Bottom of the lowest band, from local energies, in a base-centred orthorhombic lattice with space group Cmm2

A particle in the infinite continuum has H = −∇² + V, where

V = 0.3 C₁ + 0.2 C₂ + 0.3 C₃
C₁ = cos z
C₂ = sin z
C₃ = cos x cos y cos z

The coordinates are the phases bᵢ·r of the conventional cell's reciprocal basis, so ∇² = ∂x² + 1.5∂y² + 0.5∂z², with energies in units of ħ²b₁²/2m. Reciprocal vectors G = (h, j, l) have integer entries with h + j even, and |G|² = h² + 1.5j² + 0.5l². Bound the least energy E₀, which is measured from V's mean.

Bounds are rounded outwards (lower ones down, upper ones up). Percentages come from the printed numbers.

Term by term V ≥ −(0.3×1 + 0.2×1 + 0.3×1) = −0.8, and subdividing the cell proves V ≥ v = −0.633. To improve on E₀ ≥ −0.633, write H = (∇ + ∇S)†·(∇ + ∇S) + ε, with S real and periodic. Here ε = V + ∇²S − |∇S|² is the local energy of exp(−S). The first term is nonnegative and annihilates exp(−S), so min ε ≤ E₀ ≤ max ε (Barta).

Build S from C₁, C₂ and C₃. Each symmetrized wave C below has −∇²C = tC, so its coefficient in ∇Cᵢ·∇Cⱼ is that in CᵢCⱼ times (tᵢ + tⱼ − t)/2.

wave | t | size at most
C₁ | 0.5 | 1
C₂ | 0.5 | 1
C₃ | 3 | 1
C₄ = cos 2z | 2 | 1
C₅ = sin 2z | 2 | 1
C₆ = cos x cos y | 2.5 | 1
C₇ = cos 2x | 4 | 1
C₈ = cos x cos y cos 2z | 4.5 | 1
C₉ = cos x cos y sin 2z | 4.5 | 1
C₁₀ = cos 2x cos 2z | 6 | 1
C₁₁ = cos 2y | 6 | 1
C₁₂ = cos 2y cos 2z | 8 | 1
C₁₃ = cos 2x cos 2y | 10 | 1
C₁₄ = cos 2x cos 2y cos 2z | 12 | 1

C₁² = 1/2 + (1/2) C₄, so |∇C₁|² = 1/4 − (1/4) C₄
C₁C₂ = (1/2) C₅, so ∇C₁·∇C₂ = −(1/4) C₅
C₁C₃ = (1/2) C₆ + (1/2) C₈, so ∇C₁·∇C₃ = (1/4) C₆ − (1/4) C₈
C₂² = 1/2 − (1/2) C₄, so |∇C₂|² = 1/4 + (1/4) C₄
C₂C₃ = (1/2) C₉, so ∇C₂·∇C₃ = −(1/4) C₉
C₃² = 1/8 + (1/8) C₄ + (1/8) C₇ + (1/8) C₁₀ + (1/8) C₁₁ + (1/8) C₁₂ + (1/8) C₁₃ + (1/8) C₁₄, so |∇C₃|² = 3/8 + (1/4) C₄ + (1/8) C₇ − (1/8) C₁₂ − (1/4) C₁₃ − (3/8) C₁₄

For S = s₁C₁ + s₂C₂ + s₃C₃, ε has mean −0.25 s₁² − 0.25 s₂² − 0.375 s₃², and its terms include C₁ times 0.3 − 0.5 s₁, C₂ times 0.2 − 0.5 s₂ and C₃ times 0.3 − 3 s₃.

The coefficients 0.6, 0.4 and 0.1 would make ∇²S cancel V. Tuned for a term-by-term estimate, S = 0.41 C₁ + 0.4 C₂ + 0.1 C₃ gives
ε = −0.085775 + 0.095 C₁ − 0.000475 C₄ + 0.082 C₅ − 0.0205 C₆ − 0.00125 C₇ + 0.0205 C₈ + 0.02 C₉ + 0.00125 C₁₂ + 0.0025 C₁₃ + 0.00375 C₁₄.
The waves add up to at most 0.2473 in size, so E₀ ≥ −0.334.

Tuned for the true minimum, S = 0.36 C₁ + 0.26 C₂ + 0.1 C₃ gives
ε = −0.05305 + 0.12 C₁ + 0.07 C₂ + 0.013 C₄ + 0.0468 C₅ − 0.018 C₆ − 0.00125 C₇ + 0.018 C₈ + 0.013 C₉ + 0.00125 C₁₂ + 0.0025 C₁₃ + 0.00375 C₁₄.
At (0, 0, 3π/2), ε ≈ −0.176, and subdivision proves −0.176 ≤ ε ≤ 0.14 everywhere.

Since min ε is concave in S, it can be maximized numerically, and then proved by subdivision. The listed waves join S in order of their terms' sizes in the last ε above. The shortfall is measured from the upper end of −0.11350 ≤ E₀ ≤ −0.11349, which Ritz's method and a Schur complement give in 640 fully symmetric functions (the ground state is positive, so it has that symmetry).

waves in S | rounded coefficients of C₁, C₂, C₃ | E₀ ≥ | relative shortfall | time
C₁, C₂ and C₃ | 0.36, 0.26, 0.10 | −0.1744 | 54% | 54 ms
+ C₅, C₆ | 0.43, 0.29, 0.090 | −0.1437 | 27% | 0.2 s
+ C₄, C₈, C₉ | 0.49, 0.32, 0.098 | −0.1289 | 14% | 0.2 s
+ C₇, C₁₀, C₁₁, C₁₂, C₁₃, C₁₄ | 0.49, 0.32, 0.098 | −0.1246 | 9.8% | 1.8 s
+ 14 more from the previous row's ε | 0.54, 0.35, 0.098 | −0.1156 | 1.9% | 0.9 s

Add one wave to C₁, C₂ and C₃ and optimize again, for six of the eleven others. C₅ with a rounded coefficient of 0.020 gives E₀ ≥ −0.1586 (removing 26% of the shortfall), C₆ with −0.014 gives −0.1558 (31%), C₈ with 0.0077 gives −0.1636 (18%) and C₁₄ with 0.0010 gives −0.1692 (8.5%). C₄ and C₉ each remove little or nothing.

Second-order perturbation theory gives −0.3²×(1/2)/0.5 − 0.2²×(1/2)/0.5 − 0.3²×(1/8)/3 ≈ −0.1338, which is provably too low, by about 18% of |E₀|.